Ground-state bootstrap of an anharmonic well in a magnetic field

A spinless particle of unit mass and charge moves in ℝ², with ħ = 1, in a uniform field B = 3 across the plane. H = ½(p − A)² + V, with A = ½B(−y, x) and
  V = −0.5x² + 0.5x⁴ + 0.25y⁴ + x³.
Bound the ground energy E₀ on both sides.

Bounds, including those on V and trial energies, are rounded outwards (lower ones down, upper ones up). Widths, growth factors and percentages come from the printed numbers, and keep two significant digits.

Expanded,
  H = 0.5p_x² + 0.5p_y² − 1.5xp_y + 1.5yp_x + 0.5x⁴ + 0.25y⁴ + x³ + 0.625x² + 1.125y².
Means are averaged over the symmetry y → −y with complex conjugation. The equations of motion are
  i[H, x] = p_x + 1.5y
  i[H, y] = p_y − 1.5x
  i[H, p_x] = 1.5p_y − 2x³ − 3x² − 1.25x
  i[H, p_y] = −1.5p_x − y³ − 2.25y
and stationarity gives
  O = y: ⟨p_y⟩ − 1.5⟨x⟩ = 0
  O = p_x: 1.5⟨p_y⟩ − 2⟨x³⟩ − 3⟨x²⟩ − 1.25⟨x⟩ = 0
  O = xy: ⟨xp_y⟩ + ⟨yp_x⟩ − 1.5⟨x²⟩ + 1.5⟨y²⟩ = 0
  O = xp_x: ⟨p_x²⟩ + 1.5⟨xp_y⟩ + 1.5⟨yp_x⟩ − 2⟨x⁴⟩ − 3⟨x³⟩ − 1.25⟨x²⟩ = 0
  O = yp_y: ⟨p_y²⟩ − 1.5⟨xp_y⟩ − 1.5⟨yp_x⟩ − ⟨y⁴⟩ − 2.25⟨y²⟩ = 0
No operator lowers the ground energy, so ⟨O†[H, O]⟩ ≥ 0:
  O = x − iy: −⟨xp_y⟩ + ⟨yp_x⟩ + 1.5⟨x²⟩ + 1.5⟨y²⟩ + 1 ≥ 0
  O = p_x + ip_y: −1.5⟨p_x²⟩ − 1.5⟨p_y²⟩ + 2⟨x³p_y⟩ − ⟨y³p_x⟩ + 3⟨x²p_y⟩ + 1.25⟨xp_y⟩ − 2.25⟨yp_x⟩ + 3⟨x²⟩ + 1.5⟨y²⟩ + 3⟨x⟩ + 1.75 ≥ 0
  O = p_x − ip_y: 1.5⟨p_x²⟩ + 1.5⟨p_y²⟩ − 2⟨x³p_y⟩ + ⟨y³p_x⟩ − 3⟨x²p_y⟩ − 1.25⟨xp_y⟩ + 2.25⟨yp_x⟩ + 3⟨x²⟩ + 1.5⟨y²⟩ + 3⟨x⟩ + 1.75 ≥ 0
  O = p_x − ix: −⟨p_x²⟩ + 1.5⟨xp_y⟩ − 1.5⟨yp_x⟩ − 2⟨x⁴⟩ − 3⟨x³⟩ + 1.75⟨x²⟩ + 3⟨x⟩ + 1.125 ≥ 0
  O = p_y − iy: −⟨p_y²⟩ + 1.5⟨xp_y⟩ − 1.5⟨yp_x⟩ − ⟨y⁴⟩ − 0.75⟨y²⟩ + 1.625 ≥ 0

The lowest Landau level and V ≥ −2.205, which a sum of squares proves, give E₀ ≥ −0.705. With mixed moments, H equals −0.075 + v†Gv, where the positive pivots of G's Gaussian elimination show that it is a sum of squares:
  v = (p_y, ip_x, y², x², iy, x, 1), G = [0.5, −0.354, 0, 0, −0.78, −0.75, 0; −0.354, 0.5, 0, −0.343, 0.75, 0.232, 0.462; 0, 0, 0.25, 0, 0, 0, −0.125; 0, −0.343, 0, 0.5, −0.272, 0.5, −0.571; −0.78, 0.75, 0, −0.272, 1.375, 0.933, 0.366; −0.75, 0.232, 0, 0.5, 0.933, 1.767, −0.343; 0, 0.462, −0.125, −0.571, 0.366, −0.343, 1.087], pivots ≈ 0.50, 0.25, 0.25, 0.028, 0.0014, 0.0044, 0.0058
So E₀ ≥ −0.075.

By themselves, squares O†O with O above weight 2 add nothing, since their leading terms can't cancel. They count in the rows that impose both ⟨O†O⟩ ≥ 0 and ⟨O†[H, O]⟩ ≥ 0. The weights are 1 for x and y and 2 for each momentum. The table has the least and greatest ⟨H⟩ that the constraints allow, for all O up to a weight, from exactly checked semidefinite duals. The width between them is relative to E₀ − min V ≈ 2.23.

constraints | free moments | lower | upper | width | seconds
squares only | 16 | −0.068 | none | — | 0.01
both, weight 2 | 13 | −0.068 | 1.36 | 0.64 | 0.02
both, weight 3 | 27 | 0.0251 | 0.19 | 0.074 | 0.06
both, weight 4 | 43 | 0.0262220 | 0.02660 | 1.7×10⁻⁴ | 0.3
both, weight 5 | 70 | 0.02622571 | 0.02622595 | 1.1×10⁻⁷ | 2

A trial state with 46 oscillator states a mode gives E₀ ≤ 0.02622572. With constraints left out at weight 4, each bound's distance from the opposite end of the best interval, [0.02622571, 0.02622572], grows by the factor in brackets:

restriction | lower | upper
momenta appear in no product | 0.014 (×3300) | 1.32 (×3500)
no product of two momenta | 0.026177 (×13) | 0.0307 (×12)
no O above weight 2 mixes variables | 0.02592 (×82) | 0.063 (×98)
⟨O†[H, O]⟩ ≥ 0 only to weight 3, stationarity kept | 0.02530 (×250) | 0.16 (×360)
⟨O†O⟩ only to weight 3 | 0.02592 (×82) | 0.065 (×100)

With ⟨H⟩ at most the trial state's energy, the constraints bound other means, beside uncertified values.

mean of | certified at weight 4 | an optimum with squares only
L = xp_y − yp_x | [3.99545, 3.99565] | 4.17
x² + y² | [3.11279, 3.11292] | 3.25
x | [−1.60676, −1.60674] | −1.61
x² − y² | [2.37623, 2.37634] | 2.25
(x² + y²)² | [11.60401, 11.60456] | 12.18

The trial states (x + iy)ᵐ exp(−(x² + y²)/4v) have energies
  m = 0: 0.25/v + 1.75v + 2.25v² ≤ 1.559 at v = 0.29
  m = 1: 0.5/v − 1.5 + 3.5v + 6.75v² ≤ 1.789 at v = 0.27
At B = 0, weight 4 and a trial state put the ground energy in [−0.57158, −0.57131], so the diamagnetic shift is in [0.597535, 0.597806]. Keeping the zero-field state adds B²⟨x² + y²⟩/8 ≈ 3.37, which is 460% above the shift's upper bound. In other fields, at weight 4:

B | E₀ | ⟨xp_y − yp_x⟩
1.5 | [−0.3981, −0.3967] | [1.8476, 1.8508]
4.5 | [0.58437, 0.58463] | [6.3025, 6.3038]
6 | [1.21420, 1.21444] | [8.6794, 8.6809]